Error bounds on the valence population of Mg in MgCl⁺

MgCl⁺ has a bond of 2.12 Å, with z pointing from Mg to Cl. Ĥ is the Coulomb Hamiltonian of 8 electrons (20 more are frozen) in 8 orbitals: 7σ² 8σ² 3π⁴ of Hartree–Fock (RHF) in cc-pVTZ, and the 4 virtual combinations closest to the ANO-RCC-MB space. Its rounded integrals define a finite-basis problem, not the continuum one. Energies are in mEh, with totals counted from E(RHF) = −658.927 Eh. The Fock levels are 7σ −1222 (88% on Cl), 8σ −665 (89% on Cl), 3π −621 (95% on Cl), 9σ −265 (96% on Mg), 4π −129 (95% on Mg) and 10σ 17 (81% on Mg). Percentages are uncertified weights of orbitals on atoms and, below, of vectors in excitations i → a of the RHF determinant (only the largest are listed).

ψ is the lowest of 492 ¹A₁ states (in C₂v), and A is the valence population of Mg, the number of electrons in its atomic orbitals. Operators are projected on these states. Atomic orbitals are the valence ANO-RCC-MB functions, projected on the active orbitals and Löwdin-orthogonalized. Enclose ⟨A⟩ in ψ from the means E, a and standard deviations σ, Δ of Ĥ, A in trial states φ: configuration interaction truncated by excitation rank. A sharp floor under the second level may be used. Bounds are rounded outwards. Widths are taken from the printed bounds; other table entries, intermediate steps and diagnostics use unrounded values.

As an exception, ratios quoted in the text come from the printed numbers. Bounds on sin θ are rounded up, and the worst-case cos θ down.

The one-electron matrix of A has the rounded eigenvalues 0 (×4), 1 (×4). Filling the unrounded ones from either end with 4 pairs gives A₋ = 0 ≤ A ≤ A₊ = 8. Shell by shell, RHF gives 2×0.1217 (7σ) + 2×0.1088 (8σ) + 4×0.0464 (3π) ≈ 0.647. The determinant's Δ² = 2×0.311² (7σ → 10σ) + 4×0.210² (3π → 4π) + 2×0.223² (8σ → 10σ) + 2×0.194² (8σ → 9σ) + … ≈ 0.739², and its σ² = 105² is 14% 8σ 3π → 4π 10σ, 14% 8σ 3π → 9σ 4π and 13% 3π² → 4π². The second ¹A₁ level (87% 8σ → 9σ), rounded down, is β = 182. A verified Cholesky factorization of Ĥ − β plus a rank-one term proves that only ψ lies below it (this step needs the whole matrix, and is not timed below).

Write ψ = φ cos θ + χ sin θ, with χ ⊥ φ. Any admixture of levels above β adds to the spread of φ's energy, so (Temple, Eckart) tan θ ≤ σ/(β − E), which for CISD is 35.84/(182 + 11.3): at worst, sin θ = 0.1824 and cos θ = 0.9832. If B ⪰ 0 has mean b in φ, Cauchy–Schwarz gives ⟨B⟩ ≥ ⟨ψ|B|φ⟩²/b ≥ (b cos θ − Δ sin θ)²/b for a positive bracket (Weinhold). Here a = 0.724 and Δ = 0.7013. For B = A the bracket is 0.724×0.9832 − 0.7013×0.1824 = 0.584, so ⟨A⟩ ≥ 0.584²/0.724 ≈ 0.47. For B = 8 − A the bracket is 7.276×0.9832 − 0.7013×0.1824 = 7.026, so ⟨A⟩ ≤ 8 − 7.026²/7.276 ≈ 1.22.

The same steps for each trial state, with the milliseconds taken to find it, give:
φ | dimension | ms | E | σ | a | Δ | sin θ ≤ | lower | upper
RHF | 1 | <0.1 | 0.0 | 105 | 0.647 | 0.739 | 0.501 | 0.05 | 3.11
CISD | 51 | 0.2 | −11.3 | 35.8 | 0.724 | 0.701 | 0.183 | 0.47 | 1.22
CISDT | 159 | 1 | −12.0 | 5.95 | 0.720 | 0.689 | 0.0307 | 0.677 | 0.769
CISDTQ | 333 | 4 | −12.0 | 3.27 | 0.720 | 0.689 | 0.0169 | 0.696 | 0.746
CISDTQ5 | 441 | 11 | −12.0 | 0.644 | 0.7201 | 0.689 | 0.00333 | 0.7155 | 0.7248
CISDTQ56 | 485 | 14 | −12.0 | 0.0418 | 0.72010 | 0.689 | 0.000216 | 0.71980 | 0.72041

The RHF value, 0.646538, is first excluded by CISDT, and CISDTQ56 proves that correlation in this space raises ⟨A⟩ by 0.07326 to 0.07388. The net charge on Mg, 2 − ⟨A⟩, lies in [1.27959, 1.28020]. The width at CISDTQ56 is 0.83% of 0.0736, the distance from RHF's 0.6465 to the uncertified true 0.7201.

Diagonalization (uncertified) gives E₀ = −12.00 and ⟨A⟩ = 0.720104, and locates the slack. For some of the trial states, the table compares the bound on sin θ that an exact E₀ would allow with the true value, and then shows what the error χ is made of and how much it changes ⟨A⟩:
φ | E − E₀ | Eckart's √((E − E₀)/(β − E₀)) | true sin θ | χ | unsigned cosine of χ and (A − a)φ | linear term, sin 2θ ⟨χ, Aφ⟩ | ⟨A⟩ − a
CISD | 0.73 | 0.062 | 0.024 | 82% triples | 0.15 | −0.0051 | −0.0041
CISDT | 0.013 | 0.0083 | 0.0024 | 78% quadruples | 0.092 | 0.00030 | 0.00032
CISDTQ | 0.0031 | 0.0041 | 0.0010 | 90% 5-fold excitations | 0.032 | 4.5×10⁻⁵ | 4.8×10⁻⁵
CISDTQ5 | 8.3×10⁻⁵ | 0.00066 | 0.00014 | 94% 6-fold excitations | 0.0017 | 3.2×10⁻⁷ | 4.0×10⁻⁷

At CISDT, the bound on sin θ is 13 times the truth: it allows for an error only 194 above E₀, while the root-mean-square excitation is 2490. For CISDT, (A − a)φ is 96% singles and χ mainly quadruples, and taking the two as parallel overstates the linear term 11-fold.

With CISDTQ56's sin θ ≤ 0.000216, other observables are bounded too:
observable | range | RHF | a | Δ | lower | upper
dipole moment μ_z, Σqz over all charges q, about the centre of nuclear charge (in D) | [−15.2, 69.6] | −11.0368 | −10.3514 | 5.13 | −10.3537 | −10.3492
Mg–Cl spin correlation, the scalar product of the valence spins on the two atoms | [−6, 0] | −0.4101 | −0.49489 | 0.554 | −0.49513 | −0.49465

Varying Mg–Cl, with new orbitals, CISDTQ56 gives:
Mg–Cl | β − E | σ | sin θ ≤ | range | a | Δ | lower | upper
1.80 Å | 232 | 0.0339 | 0.000147 | [0, 8] | 0.73260 | 0.721 | 0.73238 | 0.73282
2.12 Å | 194 | 0.0418 | 0.000216 | [0, 8] | 0.72010 | 0.689 | 0.71980 | 0.72041
2.50 Å | 144 | 0.0370 | 0.000257 | [0, 8] | 0.74658 | 0.642 | 0.74625 | 0.74692
2.90 Å | 109 | 0.0171 | 0.000157 | [0, 8] | 0.84394 | 0.556 | 0.84376 | 0.84412
3.40 Å | 108 | 0.00233 | 2.16×10⁻⁵ | [0, 8] | 0.972577 | 0.367 | 0.972561 | 0.972593

So ⟨A⟩ is lower at 2.12 Å than at any other value shown.